A moment bootstrap for the spinless t–V model on a two-dimensional net with triangles and three sites per cell at n = 2/3

Spinless fermions move on an infinite two-dimensional lattice with sites A, B and C in each cell. Each cell's bonds, with the far end's cell offset in brackets, are of five types:
  α: A–B
  β: A–C
  γ: B–C
  δ: A–B(1,0), B–A(0,1)
  ζ: B–B(1,1)
Coordination numbers are 4 for A, 6 for B, and 2 for C.

  H = Σ_bonds [−t T_ij + V n_i n_j],

with T_ij = c†_i c_j + h.c. and n_i = c†_i c_i. Here t = 1 and V = 1.5. There are n = 2/3 fermions per site, or 2 per cell, and e is the ground-state energy per site. Which families of operators raise the lower bound on e most?

Bounds on e are rounded outwards (lower ones down, upper ones up). Gaps and percentages come from the rounded bounds.

For any operators O_a, the matrix ⟨O_a† O_b⟩ is positive semidefinite. The expectation values (moments) of a ground state averaged over the symmetries of H obey this. So the least energy of all symmetric moments that do, and that have the given density, is a lower bound, which a sum of squares certifies. Sites are named by position, so B10 is site B of cell (1,0). The equations of motion
  [c(A01), H] = −[c(B00) + c(B01) + c(C01) + c(B11)] + 1.5 [n(B00) + n(B01) + n(C01) + n(B11)] c(A01),
  [c(B11), H] = −[c(B00) + c(A01) + c(A11) + c(C11) + c(A12) + c(B22)] + 1.5 [n(B00) + n(A01) + n(A11) + n(C11) + n(A12) + n(B22)] c(B11),
  [c(C00), H] = −[c(A00) + c(B00)] + 1.5 [n(A00) + n(B00)] c(C00)
suggest which O to try.

Positive density matrices on single bonds, kept throughout, give e ≥ −0.9377. At that optimum the amplitudes g = ⟨c†_i c_j⟩ around site B have Σg² = 3 × 0.4766² + 0.1511² + 2 × 0.5000² ≈ 1.204, above Pauli's limit ⟨n⟩(1 − ⟨n⟩) = 0.500 × 0.500 ≈ 0.250. Operators are taken from windows: those of radius 0 to 2, counted in bonds, around the site B00 hold 1, 7 and 21 sites. Taking as O every c_i and c†_i in the largest window gives −0.1395. With windows of radius 0, 1 and 2 this bound is −0.9377, −0.1710 and −0.1395.

Upper bounds come from trial states. Uncorrelated sites, filled at random, have energy 4/3. A Hartree–Fock state with about equal densities on equivalent sites gives e ≤ 0.1529. Separate strips holding 11/12 of the bonds, in matrix-product states of bond dimension 50, give e ≤ 0.1799. A gap is the distance from a lower bound to 0.1529, relative to the energy 4/3 − 0.1529 ≈ 1.1804 gained over the uncorrelated sites.

Each round now tries every remaining family and keeps the best. One-site operators fill the window of radius 2, and the others that of radius 1, which has 9 bonds. Here a pair i, j is a bond; a triple i, j, k is any three connected sites; l is two bonds from i; ñ_i = n_i − ½. Adjoints are included. The 6-site ρ is the density matrix of the sites A00 B00 C00 A01 B11 C11. A ground state also has ⟨[H, O]⟩ = 0, which is tried for number-conserving O of low degree whose equation needs no new moments. Trials above a size limit were skipped. Each entry is the rise of the rounded lower bound, in percent of the distance 0.2924 from −0.1395 to the upper bound, and 0 stands for anything under 0.05.
family | new moments at first | round 1 | round 2 | round 3 | round 4
{n_i, c†_i c_j} | 140 | 78.9 | 0.4 | 0 | not tried
c_i c_j | 20 | 50.3 | 0 | 0 | 0
ñ_i c_j | 174 | 89.4 | kept | kept | kept
c†_i c_j c_k | 457 | 0 | 2.3 | 1.0 | kept
ñ_i ñ_j c_k | 540 | 86.3 | 2.9 | 0.9 | not tried
c†_i c_l | 50 | 0 | 0 | 0 | not tried
ñ_i c_l | 272 | 4.0 | 3.0 | kept | kept
6-site ρ | 413 | 74.5 | 1.3 | 0.1 | 0
⟨[H, O]⟩ = 0 | 0 | no equations | 0.4 | 0.2 | 0.1
Once ñ_i c_j is in, the gain from c†_i c_j c_k grows from 0% to 2.3%. Most of what ñ_i ñ_j c_k offered in round 1 is also supplied by ñ_i c_j. Most of what {n_i, c†_i c_j} offered in round 1 is also supplied by ñ_i c_j.

In the ladder each row adds to those above it. The last columns are some uncertified means at one optimum. Sums and limits use their unrounded values.
added | moments | largest matrix | seconds for this solve alone | lower bound | gap | T_ij on α | n_i n_j on β | n_i n_j on γ | T_ij on δ | T_ij on ζ | Σg² | Pauli's limit
bonds only | 13 | 2 | <0.1 | −0.9377 | 92% | 0.953 | 0.500 | 0.454 | 0.953 | 1.000 | 1.204 | 0.250
c_i | 59 | 21 | <0.1 | −0.1395 | 25% | 0.448 | 0.530 | 0.443 | 0.499 | 0.317 | 0.229 | 0.249
ñ_i c_j | 233 | 39 | 0.1 | 0.1219 | 2.6% | 0.377 | 0.736 | 0.243 | 0.447 | 0.223 | 0.175 | 0.198
ñ_i c_l | 487 | 63 | 0.3 | 0.1308 | 1.9% | 0.348 | 0.742 | 0.233 | 0.452 | 0.219 | 0.173 | 0.194
c†_i c_j c_k | 928 | 108 | 1 | 0.1336 | 1.6% | 0.343 | 0.743 | 0.232 | 0.454 | 0.220 | 0.173 | 0.194
⟨[H, O]⟩ = 0 | 928 | 108 | 1 | 0.1339 | 1.6% | 0.349 | 0.744 | 0.234 | 0.454 | 0.218 | 0.173 | 0.193

From the bound 0.1339 after round 4, leaving out ñ_i c_j costs 0.1775; c_i costs 0.0263; ñ_i c_l costs 0.0049; c†_i c_j c_k costs 0.0025; ⟨[H, O]⟩ = 0 costs 0.0003.

The gap 0.0190 of the best bound splits among the terms of H by the difference of their uncertified means:
term | coefficient per site | mean in the bound | in the best trial state | part of the gap
T_ij on α bonds | −1/3 | 0.3493 | 0.2717 | 0.0259
n_i n_j on α bonds | 0.5 | 0.1406 | 0.1644 | 0.0119
T_ij on β bonds | −1/3 | 0.0330 | 0.0255 | 0.0025
n_i n_j on β bonds | 0.5 | 0.7441 | 0.7829 | 0.0194
T_ij on γ bonds | −1/3 | 0.2486 | 0.2995 | −0.0170
n_i n_j on γ bonds | 0.5 | 0.2340 | 0.1930 | −0.0205
T_ij on δ bonds | −2/3 | 0.4545 | 0.4571 | −0.0017
n_i n_j on δ bonds | 1 | 0.1363 | 0.1306 | −0.0057
T_ij on ζ bonds | −1/3 | 0.2176 | 0.1941 | 0.0078
n_i n_j on ζ bonds | 0.5 | 0.0483 | 0.0409 | −0.0037
These approximate parts add up to 0.0189.

Result: 0.1339 ≤ e ≤ 0.1529, a gap of 1.6%.